One electron in Li₂H₃⁸⁺, with neighbouring nuclei 0.5 bohr apart

Nuclei of charges 3, 3, 1, 1 and 1 are fixed at the two apices and then the waist of a triangular bipyramid with all edges 0.5 bohr. In atomic units and in the continuum, an electron has h = −∇²/2 − Σ Zₖ/rₖ. Bound its lowest level E.

Final and intermediate bounds are rounded outwards (lower ones down, upper ones up), with their coefficients and those of P rounded in the safe direction and distances between nuclei down. Gaps come from the printed bounds.

1. The united atom. With kinetic shares 1/3, 1/3, 1/9, 1/9, 1/9, h is an average of atoms of charge 9, so E ≥ −9²/2 = −40.5.

2. One function on each nucleus. With K = (κ² − ∇²)/2, each 1/rₖ is K/κ on e^(−κrₖ) and at most K/(2κ) on its K-orthogonal complement (Coulomb Sturmians). In K's inner product their normalized overlap is S = (1 + κd)e^(−κd) at distance d. So h's nth level is at least −κ²/2 if Σ Zₖ + λₙ ≤ 2κ, where λₙ is the nth largest eigenvalue of SₖₗZₗ.
At κ = 6.21, S is at most 0.1841 (d = 0.5) and 0.0382 (d = 0.5√(8/3)), and λ₁ is at most the largest row sum with the weights 1, 1, 0.54, 0.54, 0.54:
nuclei 1 and 2: 3 + 1.62·0.1841 + 3·0.0382 ≤ 3.413
nuclei 3, 4 and 5: 1 + (7.08·0.1841)/0.54 ≤ 3.414
As 9 + 3.414 ≤ 2·6.21, E ≥ −6.21²/2 ≥ −19.29.

3. Sharing between pairs of nuclei. Take a charge 3 from each end of 1–2 and a charge 1/2 from each end of 3–4, 3–5, 4–5, and share the kinetic energy in proportion to charge. That makes h an average of diatomics h′ with charges 9/2 and 9/2. Rounding a length down only lowers the lowest level of h′ (Lieb and Simon). Let R be a diatomic's length, and r₁ and r₂ the distances to its ends. Put ξ = (r₁ + r₂)/R, η = (r₂ − r₁)/R, x = η² and ψ = (ξ + c)^σ·e^(−pξ)P(x), with σ = 9R/(2p) − 1. Then h′ψ/ψ + 2p²/R² = (GP/P − f)/(2r₁r₂), where y = 1/(ξ + c),
f = σ[2pc + σ + 1 − 2(p(c² − 1) + cσ)y + (σ − 1)(c² − 1)y²] and GP = (1 − x)(p²P − 2P′ − 4xP″) + 4xP′.
By Barta's inequality, P > 0 and GP ≥ P·max f prove that h′ is at least −2p²/R². P comes from the power series, and a polynomial is nonnegative on [0, 1] if its coefficients' running sums are.
R = 0.816, p = 2.37: σ = 7.344/4.74 − 1 ≈ 0.54937, and c = 0.896 gives f ≤ 3.185 − 0.027y + 0.049y² ≤ 3.185 for 0 < y ≤ 1/1.896. P = 1 + 1.21x + 0.38x² + 0.05x³ has GP − 3.185P = 0.0119 + 0.025699x + 0.227673x² + 0.087173x³ − 0.280845x⁴, with running sums 0.0119, 0.037599, 0.265272, 0.352445, 0.0716. So h′ ≥ −2·2.37²/0.816² ≥ −16.88.
R = 0.5, p = 1.63: σ = 4.5/3.26 − 1 ≈ 0.38037, and c = 0.9 gives f ≤ 1.642 − 0.024y + 0.045y² ≤ 1.642 for 0 < y ≤ 1/1.9. P = 1 + 0.507x + 0.075x² has GP − 1.642P = 0.0009 − 0.0003457x + 0.2290692x² − 0.1992675x³, with running sums 0.0009, 0.0005543, 0.2296235, 0.030356. So h′ ≥ −2·1.63²/0.5² ≥ −21.26.
Hence E ≥ −(2/3)·16.88 − (1/3)·21.26 = −18.34.

4. A trial state. Put (3 + 3s + s²)e^(−s) at the centre of charge, with s = 6r. Its kinetic energy is (3/22)·6², and its potential is 6·v(s), with v = 1/s − (1/s + 148/99 + 98s/99 + 4s²/11 + 2s³/27 + 2s⁴/297)e^(−2s).
Charge 3 at distance 0.5√(1/3): s ≤ 1.7321 and v ≥ 0.41072.
Charge 6 at distance 0.5√(2/3): s ≤ 2.4495 and v ≥ 0.34980.
So E ≤ (3/22)·6² − 6·(3·0.41072 + 6·0.34980) ≤ −15.07.

Result: −18.34 ≤ E ≤ −15.07. Relative to the trial state's total binding, 15.07, the gaps are 169% (united atom), 28.0% (Sturmians) and 21.7% (pairs of nuclei). A Gaussian basis gives −15.79 (uncertified), 2.55 above the lower bound and 0.72 below the upper. The nuclei repel by 21/0.5 + 9/(0.5√(8/3)) ≥ 53.02, so the total is at least 34.68, above the −9/2 of separated nuclei.

Second case. Nuclei of charges 3, 3, 1, 1 and 1 are fixed at the two apices and then the waist of a triangular bipyramid with all edges 0.8 bohr.

1. The united atom. As in the last case.

2. One function on each nucleus.
At κ = 6.02, S is at most 0.0472 (d = 0.8) and 0.0035 (d = 0.8√(8/3)), and λ₁ is at most the largest row sum with the weights 1, 1, 0.15, 0.15, 0.15:
nuclei 1 and 2: 3 + 0.45·0.0472 + 3·0.0035 ≤ 3.032
nuclei 3, 4 and 5: 1 + (6.3·0.0472)/0.15 ≤ 2.983
As 9 + 3.032 ≤ 2·6.02, E ≥ −6.02²/2 ≥ −18.13.

3. Sharing between pairs of nuclei. Take a charge 3 from each end of 1–2 and a charge 1/2 from each end of 3–4, 3–5, 4–5, and share the kinetic energy in proportion to charge. That makes h an average of diatomics h′ with charges 9/2 and 9/2. Rounding a length down only lowers the lowest level of h′ (Lieb and Simon).
R = 1.30, p = 3.43: σ = 11.7/6.86 − 1 ≈ 0.70554, and c = 0.9 gives f ≤ 5.560 + 0.024y + 0.040y² ≤ 5.584 for 0 < y ≤ 1/1.9. P = 1 + 3.09x + 2.15x² + 0.66x³ + 0.11x⁴ has GP − 5.584P = 0.0009 + 0.074081x + 0.135394x² + 0.344859x³ + 0.835065x⁴ − 1.294139x⁵, with running sums 0.0009, 0.074981, 0.210375, 0.555234, 1.390299, 0.09616. So h′ ≥ −2·3.43²/1.30² ≥ −13.93.
R = 0.8, p = 2.33: σ = 7.2/4.66 − 1 ≈ 0.54506, and c = 0.89 gives f ≤ 3.103 + 0.052y² ≤ 3.118 for 0 < y ≤ 1/1.89. P = 1 + 1.155x + 0.347x² + 0.049x³ has GP − 3.118P = 0.0009 + 0.0061895x + 0.0015028x² + 0.2874058x³ − 0.2660161x⁴, with running sums 0.0009, 0.0070895, 0.0085923, 0.2959981, 0.029982. So h′ ≥ −2·2.33²/0.8² ≥ −16.97.
Hence E ≥ −(2/3)·13.93 − (1/3)·16.97 = −4483/300 ≥ −14.95.

4. A ball around each nucleus. For any vector field F, −∇² ≥ div F − F². Take F outward, of size Z(1 − x²) with x = r/a, in disjoint balls of radius a, and zero outside. In a ball that leaves the potential −W, with W ≤ Z²(1 − x²)²/2 + 2Zx/a + Σ Zₖ/(dₖ − ax), summed over the other nuclei at distances dₖ. That sum is convex, so it lies below its chord. The resulting quartic is convex for x ≥ 0.6, and below that x² − x⁴/2 ≥ 0.82x². Outside the balls the attraction is harmonic, so it peaks on a surface, where it's below W. Hence E ≥ −max W.
Nuclei 1 and 2, a = 0.44: the chord runs from 3/0.8 + 3/1.306 ≤ 6.048 to 3/0.36 + 3/0.866 ≤ 11.80, so
W ≤ 10.548 + 19.39x − 9x² + 9x⁴/2 ≤ max(10.548 + 0.6·19.39 − 0.36·7.38, 25.438) ≤ 25.44.
Nuclei 3, 4 and 5, a = 0.36: the chord runs from 8/0.8 = 10 to 8/0.44 ≤ 18.19, so
W ≤ 10.5 + 13.75x − x² + x⁴/2 ≤ max(10.5 + 0.6·13.75 − 0.36·0.82, 23.75) = 23.75.
So E ≥ −25.44.

5. A trial state. Put (3 + 3s + s²)e^(−s) at the centre of charge, with s = 4.4r. Its kinetic energy is (3/22)·4.4², and its potential is 4.4·v(s), with v = 1/s − (1/s + 148/99 + 98s/99 + 4s²/11 + 2s³/27 + 2s⁴/297)e^(−2s).
Charge 3 at distance 0.8√(1/3): s ≤ 2.0323 and v ≥ 0.38495.
Charge 6 at distance 0.8√(2/3): s ≤ 2.8741 and v ≥ 0.31633.
So E ≤ (3/22)·4.4² − 4.4·(3·0.38495 + 6·0.31633) ≤ −10.79.

Result: −14.95 ≤ E ≤ −10.79. Relative to the trial state's total binding, 10.79, the gaps are 275% (united atom), 68.0% (Sturmians), 38.6% (pairs of nuclei) and 136% (balls). A Gaussian basis gives −11.64 (uncertified). The nuclei repel by 21/0.8 + 9/(0.8√(8/3)) ≥ 33.13, so the total is at least 18.18, above the −9/2 of separated nuclei.

Third case. Nuclei of charges 3, 3, 1, 1 and 1 are fixed at the two apices and then the waist of a triangular bipyramid with all edges 1.2 bohr.

1. The united atom. As in the last case.

2. One function on each nucleus.
At κ = 6.02, S is at most 0.0060 (d = 1.2) and 0.0001 (d = 1.2√(8/3)), and λ₁ is at most the largest row sum with the weights 1, 1, 0.018, 0.018, 0.018:
nuclei 1 and 2: 3 + 0.054·0.0060 + 3·0.0001 ≤ 3.001
nuclei 3, 4 and 5: 1 + (6.036·0.0060)/0.018 = 3.012
As 9 + 3.012 ≤ 2·6.02, E ≥ −6.02²/2 ≥ −18.121.

3. A ball around each nucleus.
Nuclei 1 and 2, a = 0.66: the chord runs from 3/1.2 + 3/1.959 ≤ 4.032 to 3/0.54 + 3/1.299 ≤ 7.866, so
W ≤ 8.532 + 12.93x − 9x² + 9x⁴/2 ≤ max(8.532 + 0.6·12.93 − 0.36·7.38, 16.962) = 16.962.
Nuclei 3, 4 and 5, a = 0.54: the chord runs from 8/1.2 ≤ 6.667 to 8/0.66 ≤ 12.13, so
W ≤ 7.167 + 9.167x − x² + x⁴/2 ≤ max(7.167 + 0.6·9.167 − 0.36·0.82, 15.834) = 15.834.
So E ≥ −16.962.

4. A trial state. Put e^(−s) at nucleus 1, with s = 3r. Its kinetic energy is (1/2)·3², and its potential is 3·v(s), with v = 1/s − (1/s + 1)e^(−2s).
Charge 3 at the centre: v = 1.
Charge 3 at distance 1.2: s = 3.6 and v ≥ 0.27682.
Charge 3 at distance 1.2√(8/3): s ≤ 5.8788 and v ≥ 0.17009.
So E ≤ (1/2)·3² − 3·(3 + 3·0.27682 + 3·0.17009) ≤ −8.522.

Result: −16.962 ≤ E ≤ −8.522. Relative to the trial state's total binding, 8.522, the gaps are 375% (united atom), 113% (Sturmians) and 99.0% (balls). A Gaussian basis gives −8.950 (uncertified). The nuclei repel by 21/1.2 + 9/(1.2√(8/3)) ≥ 22.092, so the total is at least 5.13, above the −9/2 of separated nuclei.